Counting the levels of a string-breaking potential for bottom–charm mesons

In the continuum in three dimensions, H = −0.4∇² + V(r), in GeV and GeV⁻¹, for a reduced mass of 1.25, with V(r) = −0.5/r + 4(1 − e^(−0.05r)). For E = 1.9, 1.6 and 1.2, limit the number N(ℓ) of levels below E with angular momentum ℓ, and the total Σ(2ℓ + 1)N(ℓ).

Limits and their constants are rounded outwards to the digits shown (lower ones down, upper ones up), before being turned into whole counts. The tables' limits and the percentages come from the printed numbers.

In t = ln r, N(ℓ) counts the levels of −d²/dt² − q below −λ², where λ = ℓ + ½ and q = r²(E − V)/0.4. At E = 1.9, q = 1.25r − 5.25r² + 10r²e^(−0.05r), which peaks at r ≈ 8.4 and vanishes at 13.2. As q ≤ 103.68 ≤ 10.5², only ℓ ≤ 9 can count (Hardy). Each nodal interval needs its own share of ∫q₊^p dt, where q₊ = max(q, 0) (Bargmann for p = 1, otherwise Glaser–Martin–Grosse–Thirring):
∫q₊ dt ≈ 127.23, times 1/2, gives N ≤ 63.62/λ
∫q₊² dt ≈ 8892.7, times 3/16, gives N ≤ 1668/λ³
∫q₊⁴ dt ≈ 6.6129×10⁷, times 945/8192, gives N ≤ 7629000/λ⁷
∫√q₊ dt ≈ 19.779, times 2/π, gives N ≤ 12.60, as V is monotonic (Calogero–Cohn)
Solvable wells in t, with y ∝ r^b, give both limits. Morse's c + A(2y − y²) has ⌈(√A − √(λ² − c))/|b| − ½⌉ levels. Pöschl and Teller's c + Ay/(1 + y)² has ⌈(√(A + b²/4) − 2√(λ² − c))/b − ½⌉ levels. A negative count means none. Interval arithmetic proves:
(a) Aimed at ℓ = 6, y = (r/8.4)^(3/2) allows q ≥ −8.42 + 110(2y − y²), so N ≥ ⌈6.492 − 2√(λ² + 8.42)/3⌉.
(b) Aimed at ℓ = 0, y = (r/8)^(3/2) allows q ≥ −2 + 83(2y − y²), so N ≥ ⌈5.573 − 2√(λ² + 2)/3⌉.
(c) Aimed at ℓ = 6, y = (r/7.6)⁴ allows q ≤ 29.1 + 348y/(1 + y)², so N ≤ ⌈4.191 − √(λ² − 29.1)/2⌉ for λ² > 29.1.
(d) Aimed at ℓ = 0, y = r/7.8 allows q ≤ 110(2y − y²), so N ≤ ⌈9.989 − λ⌉.
The table has the three integral limits that depend on λ, which are to be rounded down, and the lettered ones, which are to be rounded up. Then come the range that all the limits prove, Calogero and Cohn's included, and the true N from a validated node count.
ℓ | p=1 | p=2 | p=4 | (a) | (b) | (c) | (d) | proved | N
0 | 127.3 | 13400 | 977000000 | 4.52 | 4.57 | none | 9.49 | 5–10 | 6
1 | 42.5 | 495 | 447000 | 4.31 | 4.19 | none | 8.49 | 5–9 | 5
2 | 25.5 | 107 | 12500 | 3.93 | 3.65 | none | 7.49 | 4–8 | 5
3 | 18.2 | 38.91 | 1190 | 3.46 | 3.05 | none | 6.49 | 4–7 | 4
4 | 14.2 | 18.4 | 205 | 2.92 | 2.42 | none | 5.49 | 3–6 | 3
5 | 11.6 | 10.1 | 50.2 | 2.34 | 1.78 | 3.66 | 4.49 | 3–4 | 3
6 | 9.79 | 6.08 | 15.6 | 1.74 | 1.13 | 2.38 | 3.49 | 2–3 | 2
7 | 8.49 | 3.96 | 5.72 | 1.13 | 0.48 | 1.59 | 2.49 | 2 | 2
8 | 7.49 | 2.72 | 2.38 | 0.50 | −0.18 | 0.91 | 1.49 | 1 | 1
9 | 6.70 | 1.95 | 1.10 | −0.14 | −0.84 | 0.29 | 0.49 | 0–1 | 0
The total, 207, is bracketed by 5 + 15 + 20 + 28 + 27 + 33 + 26 + 30 + 17 = 201 and 10 + 27 + 40 + 49 + 54 + 44 + 39 + 30 + 17 + 19 = 329. For ℓ ≤ 9, Bargmann alone allows 1221, and all the integrals 586. Numerically, as λ rises from ½, N drops at λ ≈ 1.123, 2.811, 4.497, 6.156, 7.787 and 9.391. These have Σλ ≈ 31.765 and Σλ³ ≈ 1648.2, which are 50% and 99% of their Lieb–Thirring limits, 63.62 and 1668.

At E = 1.6, q = 1.25r − 6r² + 10r²e^(−0.05r), which peaks at r ≈ 6.8 and vanishes at 10.6. As q ≤ 60.19 ≤ 8.5², only ℓ ≤ 7 can count. The integrals are about 73.908, 2982.9, 7457800 and 15.254, so N ≤ 36.96/λ, 559.3/λ³, 860400/λ⁷ and 9.72.
(a) Aimed at ℓ = 5, y = (r/6.8)^(3/2) allows q ≥ −7.83 + 68(2y − y²), so N ≥ ⌈4.997 − 2√(λ² + 7.83)/3⌉.
(b) Aimed at ℓ = 0, y = (r/6.4)^(3/2) allows q ≥ −1.07 + 48(2y − y²), so N ≥ ⌈4.118 − 2√(λ² + 1.07)/3⌉.
(c) Aimed at ℓ = 5, y = (r/6.3)⁴ allows q ≤ 19.79 + 176y/(1 + y)², so N ≤ ⌈2.855 − √(λ² − 19.79)/2⌉ for λ² > 19.79.
(d) Aimed at ℓ = 0, y = r/6.3 allows q ≤ 61(2y − y²), so N ≤ ⌈7.311 − λ⌉.
ℓ | p=1 | p=2 | p=4 | (a) | (b) | (c) | (d) | proved | N
0 | 73.92 | 4480 | 111000000 | 3.10 | 3.35 | none | 6.82 | 4–7 | 4
1 | 24.7 | 166 | 50400 | 2.88 | 2.90 | none | 5.82 | 3–6 | 4
2 | 14.8 | 35.8 | 1410 | 2.49 | 2.31 | none | 4.82 | 3–5 | 3
3 | 10.6 | 13.1 | 134 | 2.009 | 1.68 | none | 3.82 | 3–4 | 3
4 | 8.22 | 6.14 | 23.1 | 1.46 | 1.03 | 2.52 | 2.82 | 2–3 | 2
5 | 6.72 | 3.37 | 5.66 | 0.88 | 0.38 | 1.24 | 1.82 | 1–2 | 1
6 | 5.69 | 2.04 | 1.76 | 0.27 | −0.27 | 0.49 | 0.82 | 1 | 1
7 | 4.93 | 1.33 | 0.65 | −0.34 | −0.93 | −0.16 | −0.18 | 0 | 0
The total, 94, is bracketed by 4 + 9 + 15 + 21 + 18 + 11 + 13 = 91 and 7 + 18 + 25 + 28 + 27 + 22 + 13 = 140.

At E = 1.2, q = 1.25r − 7r² + 10r²e^(−0.05r), which peaks at r ≈ 4.9 and vanishes at 7.61. As q ≤ 25.99 ≤ 5.5², only ℓ ≤ 4 can count. The integrals are about 32.425, 559.55, 259710 and 10.370, so N ≤ 16.22/λ, 105.0/λ³, 29960/λ⁷ and 6.61.
(a) Aimed at ℓ = 3, y = (r/4.9)^(3/2) allows q ≥ −4.04 + 30(2y − y²), so N ≥ ⌈3.151 − 2√(λ² + 4.04)/3⌉.
(b) Aimed at ℓ = 0, y = (r/4.6)^(3/2) allows q ≥ −0.5 + 22(2y − y²), so N ≥ ⌈2.626 − 2√(λ² + 0.5)/3⌉.
(c) Aimed at ℓ = 3, y = (r/4.4)⁴ allows q ≤ 7.8 + 84y/(1 + y)², so N ≤ ⌈1.846 − √(λ² − 7.8)/2⌉ for λ² > 7.8.
(d) Aimed at ℓ = 0, y = r/4.9 allows q ≤ 26(2y − y²), so N ≤ ⌈4.600 − λ⌉.
ℓ | p=1 | p=2 | p=4 | (a) | (b) | (c) | (d) | proved | N
0 | 32.5 | 840 | 3840000 | 1.77 | 2.04 | none | 4.10 | 3–5 | 3
1 | 10.9 | 31.2 | 1760 | 1.47 | 1.52 | none | 3.10 | 2–4 | 2
2 | 6.49 | 6.72 | 49.1 | 1.01 | 0.89 | none | 2.10 | 2–3 | 2
3 | 4.64 | 2.45 | 4.66 | 0.46 | 0.24 | 0.80 | 1.10 | 1 | 1
4 | 3.61 | 1.16 | 0.81 | −0.14 | −0.42 | 0.09 | 0.10 | 0 | 0
The total, 26, is bracketed by 3 + 6 + 10 + 7 = 26 and 5 + 12 + 15 + 7 = 39.